Choosing operators to bound an observable: one C–H σ bond and one unpaired electron of H₂B···CH₃···SCH₃ with C1 2.80 Å from B and 1.91 Å from S

The reacting complex H₂B···CH₃···SCH₃, with C1 2.80 Å from B and 1.91 Å from S, in a straight line. Bond lengths in Å: C1–H3 1.08. We keep 3 electrons in 3 localized ROHF/6-31G orbitals of the doublet, and freeze the other 38. Filled in the mean field: 1 = σ(C1–H3). Half filled: 2 = sp(B). Empty: 3 = σ*(C1–H3).

Let a_p and b_p remove an up and a down electron from orbital p, and E_pq = a_p†a_q + b_p†b_q. Then H = Σ h_pq E_pq + ½ Σ (pq|rs) (E_pq E_rs − δ_qr E_ps) is defined by these rounded integrals, with h_pq = h_qp and (pq|rs) = (qp|rs) = (rs|pq). Any others are set to zero. That can drop small repulsion integrals, apart from their mean field, which we add to h. With that and the rounding, this H is only a model of the active space. Energies are in millihartree.
h11 = −1615, h22 = −820, h33 = −714, h12 = 14, h13 = −1, h23 = 7
(11|11) = 689, (11|22) = 234, (11|33) = 637, (22|22) = 506, (22|33) = 225, (33|33) = 638
(12|12) = 4, (13|13) = 157
(11|12) = −29, (11|13) = −3, (11|23) = −4, (22|12) = 15, (22|13) = 5, (22|23) = 5, (33|12) = −26, (33|13) = −22, (33|23) = −2
(12|13) = −2, (13|23) = −10

E₀ is the lowest energy of this finite-basis H for 3 electrons with total spin 1/2. ⟨H⟩ is linear in the moments γ_pq = ⟨E_pq⟩ and Γ(pq|rs) = ⟨E_pq E_rs⟩ − δ_qr γ_ps, the spin-free one- and two-electron reduced density matrices (RDMs). As H is real, we can take the state to be real, with γ_pq = γ_qp and Γ(pq|rs) = Γ(rs|pq) = Γ(qp|sr). Minimizing ⟨H⟩ over all values of the moments that meet a chosen set of necessary conditions is a semidefinite program, and gives a lower bound (the variational 2-RDM method, or bootstrap).

Our operators are the excitations E_pq, the triplet excitations M_pq = √6 b_p†a_q, the singlet pairs S_pq = b_q a_p + b_p a_q, the triplet pairs T_pq = √6 a_q a_p, the hole pairs S† and T†, and c_p = √2 a_p and c†. The square roots only clear fractions. Averaging a state over all directions of its spin leaves γ and Γ unchanged, so we always do so, for trial states too. Then γ and Γ determine the averages of our operators' products. Normal ordering gives
⟨M_pq†M_rs⟩ = 3δ_pr γ_qs − Γ(qp|rs) − 2Γ(qs|rp)
⟨S_pq†S_rs⟩ = Γ(pr|qs) + Γ(ps|qr)
For holes, add 2δ_pq w_rs + 2δ_rs w_pq − δ_ps w_rq − δ_rq w_ps to each Γ(pq|rs), where w = δ − γ.

The N-representability conditions that we impose are:
- Sum rules, two for the number of electrons and one for the total spin: Σ γ_pp = 3, Σ_r Γ(pq|rr) = 2γ_pq and Σ Γ(pq|qp) = 0.
- Box bounds: 0 ≤ γ_pp ≤ 2, 0 ≤ Γ(pp|qq) ≤ 4, and any other γ is within ±1 and Γ within ±2.
- ⟨A†A⟩ ≥ 0 for each single operator A above.
- The square O†O has ⟨O†O⟩ ≥ 0 for every real combination O of the operators in a chosen basis, so that their moment matrix ⟨A†B⟩ is positive semidefinite. It has a block for each type of operator, and the constant 1 counts as type E. Complete blocks give the P (S, T), Q (S†, T†) and G (E, M) conditions.

This H is small enough to diagonalize, so we do that first. To make a trial state, we take the main kets of the exact lowest state, and optimize and round their amplitudes. This trial state, which we don't normalize, gives an upper bound. In its kets, pq creates the singlet pair a_p†b_q† + a_q†b_p†, pp creates a_p†b_p†, and a lone p creates a_p†.
ψ = 100|11 2⟩ − 9|33 2⟩ − |33 1⟩
Its energy is U ≈ −2911.164, and its correlation energy, counted from its first ket, is 14.2. The orbitals hold 1.98, 1.00 and 0.02 electrons. By the gap we mean U minus the lower bound, and by a gain or loss a rise or fall of the lower bound. We also solve with complete blocks beforehand, and use that bound and E₀ to judge our progress and decide when to stop.

We want to bound X = Γ(13|13) in the lowest state with this number and spin. It is twice the amplitude for moving a pair between orbitals 1 and 3, and is −0.1785 in ψ. That lowest state has ⟨H⟩ ≤ U, so we add that to the conditions, and find the least and the greatest X that they allow. We start from an empty basis, and add 6 operators by a greedy search for the energy's bound. That gives this basis:
Block M: all but M21, M22 and M32

We first find the interval that complete blocks allow, so that we can stop if ours gets nearly as narrow. At each step we look for single operators or groups of up to three that would rule out the solution at either end, and shortlist them by cheap estimates that use ψ. We try each candidate by solving for both ends again, and keep the one that narrows the interval most per operator. Those that we show or work through are picked afterwards: the winner, the best for each end and for the energy, and a sample that favours the better ones. We give each with the lowest eigenvalue that its block would have at each end's solution, and with what it would gain for the energy's own lower bound. The ends are rounded outwards, and their rises and falls follow from the rounded ends. Choices are made before rounding, and ties or very near ties are broken arbitrarily. Gains, losses and computed bounds follow from the rounded gaps, so a very small gain or loss shows as zero. Moments, matrix entries, weights and other diagnostics are each rounded from unrounded values, so they can disagree in the last digits, or show as zero when small. Numbers are computed in floating point unless they are called proved. Proved bounds are also rounded outwards, and the proof rounds U up. By the minimizer we mean the optimal moments, taken near their analytic centre if they aren't unique.

Step 1. Now −0.434 ≤ X ≤ −0.024, and the gap is 16.80. We try 8 candidates, and show 6.
The solution with the greatest X has γ23 = −1 (0.00 in ψ; coefficient 14 in ⟨H⟩, counting every term with this moment), γ22 = 1.00, γ33 = 0.00, Γ(22|22) = 0.00, Γ(22|23) = 0.00, Γ(22|33) = 0.00 and Γ(23|32) = 0.00. For O = M23 + 0.6 M22,
⟨O†O⟩ = [3γ33 − 2Γ(22|33) − Γ(23|32)] + 0.36[3γ22 − 3Γ(22|22)] + 1.2[3γ23 − 3Γ(22|23)] = 0.00 + 1.08 − 3.60 = −2.52, against 1.1 in ψ.
add | eigenvalue at the least X | at the greatest | rise of the least X | fall of the greatest | gain for the energy
E12, E21 | −1.5 | −1.6 | 0.044 | 0.057 | 7.26
M21 | −5.3 | −5.0 | 0.081 | 0.062 | 9.65
M22 | −1.6 | −1.9 | 0.013 | 0.013 | 1.98
M32 | −2.0 | −1.9 | 0.034 | 0.015 | 3.68
S11†, S22† | −3.9 | −4.0 | 0.053 | 0.059 | 8.00
S11†, S22†, S23† | −4.4 | −4.4 | 0.070 | 0.077 | 9.98
We keep M21, which moves an electron from σ(C1–H3) to sp(B) and flips its spin.

Step 2. Now −0.353 ≤ X ≤ −0.086, and the gap is 7.15. We try 10 candidates, and show 5.
The solution with the greatest X has γ23 = −1.00 (0.00 in ψ; coefficient 14 in ⟨H⟩), γ22 = 1, γ33 = 0.00, Γ(22|33) = 0.00, Γ(23|32) = 0.00, Γ(23|33) = 0.00 and Γ(33|33) = 0.00. For O = M33 + 0.6 M32,
⟨O†O⟩ = [3γ33 − 3Γ(33|33)] + 0.36[3γ22 − 2Γ(22|33) − Γ(23|32)] + 1.2[3γ23 − 3Γ(23|33)] = 0.00 + 1.08 − 3.60 = −2.52, against 1.1 in ψ.
add | at the least | at the greatest | rise | fall | energy
1, E23 | −0.0059 | −0.62 | 0.000 | 0.016 | 0.77
M32 | −0.29 | −1.9 | 0.114 | 0.049 | 5.98
S11, S12, S33 | −0.29 | −0.021 | 0.093 | 0.020 | 4.50
S12†, S22† | −0.21 | −0.012 | 0.103 | 0.018 | 4.69
T12, T13 | −0.024 | −1.9 | 0.000 | 0.016 | 0.77
We keep M32, which moves an electron from sp(B) to σ*(C1–H3) and flips its spin.

Step 3. Now −0.2381 ≤ X ≤ −0.1355, and the gap is 1.172. We try 6 candidates.
The solution with the least X has Γ(23|23) = −0.10 (0.00 in ψ; coefficient 0 in ⟨H⟩), Γ(11|11) = 1.96, Γ(12|12) = −0.12, Γ(13|13) = −0.24, Γ(22|22) = 0 and Γ(33|33) = 0.03. For O = S22 + S33 + 0.2 S11,
⟨O†O⟩ = 2Γ(22|22) + 2Γ(33|33) + 0.08Γ(11|11) + 4Γ(23|23) + 0.8Γ(12|12) + 0.8Γ(13|13) = 0.00 + 0.06 + 0.16 − 0.40 − 0.10 − 0.19 = −0.47, against 0.048 in ψ.
add | at the least | at the greatest | rise | fall | energy
M22 | −0.0036 | −0.0016 | 0.0007 | 0.0003 | 0.018
S11, S22, S33 | −0.22 | −0.12 | 0.0091 | 0.0074 | 0.361
S22, S33 | −0.16 | −0.10 | 0.0064 | 0.0032 | 0.205
S11†, S22† | −0.22 | −0.14 | 0.0025 | 0.0043 | 0.174
S11†, S22†, S33† | −0.27 | −0.16 | 0.0164 | 0.0102 | 0.532
S12†, S22† | −0.039 | −0.015 | 0.0215 | 0.0107 | 0.611
We keep S12† and S22†.

Step 4. Now −0.2166 ≤ X ≤ −0.1462, and the gap is 0.561. We try 10 candidates, and show 7.
The solution with the greatest X has Γ(12|12) = −0.083 (0.00 in ψ; coefficient 4 in ⟨H⟩), γ11 = 1.99, γ22 = 1, Γ(11|11) = 1.99 and Γ(22|22) = 0. For O = S22† + 0.9 S11†,
⟨O†O⟩ = [4 − 4γ22 + 2Γ(22|22)] + 0.81[4 − 4γ11 + 2Γ(11|11)] + 3.6Γ(12|12) = 0.00 + 0.02 − 0.30 = −0.28, against 0.026 in ψ.
add | at the least | at the greatest | rise | fall | energy
M22 | −0.0011 | −0.00045 | 0.0005 | 0.0001 | 0.009
S11, S13 | −0.00058 | −0.00031 | 0.0017 | 0.0010 | 0.041
S13, S33 | −0.00058 | −0.00029 | 0.0016 | 0.0008 | 0.038
S22, S33 | −0.059 | −0.077 | 0.0000 | 0.0002 | 0.003
S11† | −0.21 | −0.16 | 0.0122 | 0.0096 | 0.295
S13† | −0.0053 | −0.0016 | 0.0007 | 0.0005 | 0.018
S23† | −0.00014 | −0.00010 | 0.0000 | 0.0000 | 0.000
We keep S11†, which puts a singlet pair into σ(C1–H3).

Step 5. Now −0.2044 ≤ X ≤ −0.1558, and the gap is 0.266. We try 8 candidates, and show 5.
The solution with the greatest X has γ12 = −0.014 (0.001 in ψ; coefficient 28 in ⟨H⟩). For A = S11†, B = S12† and C = S33†,
⟨A†A⟩ = 4 − 4γ11 + 2Γ(11|11) = 0.024
⟨A†B⟩ = −2γ12 + 2Γ(11|12) = 0.0034, ⟨B†B⟩ = 2 − γ11 − γ22 + Γ(11|22) + Γ(12|21) = 0.000
⟨A†C⟩ = 2Γ(13|13) = −0.312, ⟨B†C⟩ = 2Γ(13|23) = 0.024, ⟨C†C⟩ = 4 − 4γ33 + 2Γ(33|33) = 3.97
So O = A − 0.9B + 0.1C has ⟨O†O⟩ = −0.0091, against 0.0066 in ψ.
add | at the least | at the greatest | rise | fall | energy
M22 | −0.028 | −0.022 | 0.0014 | 0.0009 | 0.024
S11, S22, S33 | −0.039 | −0.013 | 0.0073 | 0.0051 | 0.117
S13, S23 | −0.0020 | −0.0014 | 0.0071 | 0.0049 | 0.115
S13† | −0.016 | −0.0078 | 0.0036 | 0.0023 | 0.060
S33† | −0.010 | −0.0056 | 0.0081 | 0.0053 | 0.126
We keep S33†, which puts a singlet pair into σ*(C1–H3).

Step 6. Now −0.1963 ≤ X ≤ −0.1611, and the gap is 0.140. We try 7 candidates, and show 5.
The solution with the greatest X has Γ(22|23) = −0.0032 (0.0000 in ψ; coefficient 10 in ⟨H⟩), Γ(22|22) = 0, Γ(22|33) = 0.014 and Γ(23|32) = −0.012. For O = S22 + 0.8 S23,
⟨O†O⟩ = 2Γ(22|22) + 0.64[Γ(22|33) + Γ(23|32)] + 3.2Γ(22|23) = 0.0000 + 0.0013 − 0.0102 = −0.0089, against 0.0051 in ψ.
add | at the least | at the greatest | rise | fall | energy
S11, S33 | −0.0017 | −0.0014 | 0.0021 | 0.0017 | 0.028
S12, S23 | −0.050 | −0.035 | 0.0009 | 0.0009 | 0.014
S22, S23 | −0.0074 | −0.0055 | 0.0033 | 0.0028 | 0.044
S13† | −0.0048 | −0.0027 | 0.0018 | 0.0016 | 0.026
S23† | −0.035 | −0.024 | 0.0024 | 0.0020 | 0.033
We keep S23†, which puts a singlet pair into sp(B) and σ*(C1–H3).

Step 7. Now −0.1939 ≤ X ≤ −0.1631, and the gap is 0.107. We try 7 candidates.
The solution with the greatest X has Γ(22|23) = −0.0028 (0.0000 in ψ; coefficient 10 in ⟨H⟩), Γ(23|32) = −0.014 (−0.008 in ψ; coefficient 0 in ⟨H⟩), Γ(22|22) = 0 and Γ(22|33) = 0.014. For O = S22 + S23,
⟨O†O⟩ = 2Γ(22|22) + [Γ(22|33) + Γ(23|32)] + 4Γ(22|23) = 0.0000 + 0.0000 − 0.0112 = −0.0112, against 0.0080 in ψ.
add | at the least | at the greatest | rise | fall | energy
E13, E31 | −0.00025 | −0.00020 | 0.0008 | 0.0007 | 0.010
M22 | −0.00022 | −0.00018 | 0.0000 | 0.0003 | 0.002
S11, S33 | −0.0014 | −0.0012 | 0.0017 | 0.0014 | 0.020
S13, S22 | −0.016 | −0.011 | 0.0007 | 0.0008 | 0.010
S13, S23 | −0.0014 | −0.0025 | 0.0019 | 0.0020 | 0.025
S22, S23 | −0.0049 | −0.0054 | 0.0023 | 0.0022 | 0.029
S13† | −0.016 | −0.011 | 0.0028 | 0.0026 | 0.035
We keep S13†, which puts a singlet pair into σ(C1–H3) and σ*(C1–H3).

Step 8. Now −0.1911 ≤ X ≤ −0.1657, and the gap is 0.072. We try 5 candidates.
The solution with the greatest X has Γ(22|23) = −0.0011 (0.0000 in ψ; coefficient 10 in ⟨H⟩) and Γ(13|32) = 0.0012 (−0.0009 in ψ; coefficient −20 in ⟨H⟩). For A = S22, B = S13 and C = S23,
⟨A†A⟩ = 2Γ(22|22) = 0
⟨A†B⟩ = 2Γ(12|32) = 0, ⟨B†B⟩ = Γ(11|33) + Γ(13|31) = 0.0001
⟨A†C⟩ = 2Γ(22|23) = −0.0021, ⟨B†C⟩ = Γ(12|33) + Γ(13|32) = 0.0018, ⟨C†C⟩ = Γ(22|33) + Γ(23|32) = 0.006
So O = A − 0.8B + 0.5C has ⟨O†O⟩ = −0.0020, against 0.0014 in ψ.
add | at the least | at the greatest | rise | fall | energy
E13, E23, E31 | −0.00041 | −0.00066 | 0.0006 | 0.0007 | 0.007
M22 | −0.00046 | −0.00032 | 0.0001 | 0.0001 | 0.000
S13, S22, S23 | −0.00081 | −0.0011 | 0.0019 | 0.0020 | 0.020
S13, S23 | −0.00028 | −0.00047 | 0.0008 | 0.0010 | 0.009
S22, S23 | −0.00054 | −0.00069 | 0.0006 | 0.0006 | 0.006
We keep S13, S22 and S23.

Step 9. Now −0.1892 ≤ X ≤ −0.1677, and the gap is 0.052. We try 5 candidates.
The solution with the greatest X has Γ(13|32) = 0.0002 (−0.0009 in ψ; coefficient −20 in ⟨H⟩) and Γ(11|13) = −0.007 (0.000 in ψ; coefficient −6 in ⟨H⟩). For A = S13, B = S23 and C = S11,
⟨A†A⟩ = Γ(11|33) + Γ(13|31) = 0.000069
⟨A†B⟩ = Γ(12|33) + Γ(13|32) = 0.00092, ⟨B†B⟩ = Γ(22|33) + Γ(23|32) = 0.0123
⟨A†C⟩ = 2Γ(11|13) = −0.0139, ⟨B†C⟩ = 2Γ(12|13) = 0.005, ⟨C†C⟩ = 2Γ(11|11) = 3.97
So O = A − 0.1B + 0.004C has ⟨O†O⟩ = −0.000044, against 0.000064 in ψ.
add | at the least | at the greatest | rise | fall | energy
M22 | −0.00060 | −0.00060 | 0.0006 | 0.0003 | 0.004
S11 | −0.000057 | −0.000051 | 0.0009 | 0.0007 | 0.008
S11, S33 | −0.0019 | −0.0011 | 0.0009 | 0.0008 | 0.008
S12 | −0.000012 | −0.000014 | 0.0001 | 0.0000 | 0.000
S33 | −0.00016 | −0.00010 | 0.0009 | 0.0007 | 0.008
We keep S11, which takes a singlet pair from σ(C1–H3).

Step 10. Now −0.1883 ≤ X ≤ −0.1684, and the gap is 0.044. We try 4 candidates.
The solution with the least X has Γ(12|22) = −0.004 (0.000 in ψ; coefficient 30 in ⟨H⟩). For A = S22 and B = S12,
⟨A†A⟩ = 2Γ(22|22) = 0.000013
⟨A†B⟩ = 2Γ(12|22) = −0.0075, ⟨B†B⟩ = Γ(11|22) + Γ(12|21) = 0.99
So O = A + 0.01B has ⟨O†O⟩ = −0.000038, against 0.00010 in ψ.
add | at the least | at the greatest | rise | fall | energy
M22 | −0.0010 | −0.00091 | 0.0004 | 0.0003 | 0.002
S12 | −0.000048 | −0.000041 | 0.0002 | 0.0002 | 0.001
S33 | −0.0017 | −0.0020 | 0.0000 | 0.0001 | 0.000
T13†, T23† | −0.000020 | −0.000026 | 0.0000 | 0.0001 | 0.000
We keep M22, which flips the spin in sp(B).

Step 11. Now −0.1879 ≤ X ≤ −0.1687, and the gap is 0.042. We try 5 candidates.
The solution with the greatest X has Γ(33|33) = 0.0144 (0.0163 in ψ), Γ(23|23) = 0.00055 (0.0000 in ψ; coefficient 0 in ⟨H⟩), Γ(11|11) = 1.99, Γ(12|12) = −0.0001, Γ(13|13) = −0.1687 and Γ(22|22) = 0. For O = S22 − 0.9 S33 − 0.08 S11,
⟨O†O⟩ = 2Γ(22|22) + 1.62Γ(33|33) + 0.0128Γ(11|11) − 3.6Γ(23|23) − 0.32Γ(12|12) + 0.288Γ(13|13) = 0.00000 + 0.02333 + 0.02547 − 0.00198 + 0.00003 − 0.04859 = −0.00174, against 0.00033 in ψ.
add | at the least | at the greatest | rise | fall | energy
S12 | −0.000021 | −0.000018 | 0.0001 | 0.0000 | 0.001
S33 | −0.00051 | −0.0010 | 0.0000 | 0.0000 | 0.000
T12†, T13† | 0 | −0.000002 | 0.0000 | 0.0000 | 0.000
T12†, T13†, T23† | −0.000013 | −0.000015 | 0.0000 | 0.0000 | 0.000
T13†, T23† | −0.000009 | −0.000012 | 0.0000 | 0.0000 | 0.000
We keep S12, which takes a singlet pair from σ(C1–H3) and sp(B).

Step 12. Now −0.1878 ≤ X ≤ −0.1687, and the gap is 0.041. We try 3 candidates.
The solution with the greatest X has Γ(33|33) = 0.0145 (0.0163 in ψ), Γ(23|23) = 0.00078 (0.0000 in ψ; coefficient 0 in ⟨H⟩), Γ(11|11) = 1.99, Γ(12|12) = 0.000, Γ(13|13) = −0.169 and Γ(22|22) = 0. For O = S22 − 0.9 S33 − 0.08 S11,
⟨O†O⟩ = 2Γ(22|22) + 1.62Γ(33|33) + 0.0128Γ(11|11) − 3.6Γ(23|23) − 0.32Γ(12|12) + 0.288Γ(13|13) = 0.0000 + 0.0235 + 0.0255 − 0.0028 + 0.0000 − 0.0487 = −0.0025, against 0.00033 in ψ.
add | at the least | at the greatest | rise | fall | energy
S33 | −0.0011 | −0.0016 | 0.0007 | 0.0008 | 0.006
T12†, T13† | −0.000001 | −0.000002 | 0.0000 | 0.0000 | 0.000
T13†, T23† | −0.000001 | −0.000002 | 0.0000 | 0.0000 | 0.000
We keep S33, which takes a singlet pair from σ*(C1–H3).

We have added 15 operators. We stop here, because little is left to gain in this way. A greedy search for the energy's bound, in which we allow larger groups, would have added the same ones.
basis | least X | greatest X | energy's gap
chosen for X | −0.1871 | −0.1695 | 0.035
complete | −0.1867 | −0.1699 | 0.032

For a proof, we bound H + fX from below with our basis, where 1/|f| is about the multiplier of the energy condition at each end. The certificates, rounded to rational numbers and verified in exact arithmetic, prove that in every state with this number and spin:
⟨H⟩ + 8X ≥ −2912.6604, so ⟨H⟩ ≤ −2911.1636 gives X ≥ −0.1871.
⟨H⟩ − 8X ≥ −2909.8072, so ⟨H⟩ ≤ −2911.1636 gives X ≤ −0.1695.
So we have proved −0.1871 ≤ X ≤ −0.1695 in the lowest state of this H with this number and spin. The exact state from our earlier diagonalization has X ≈ −0.1782.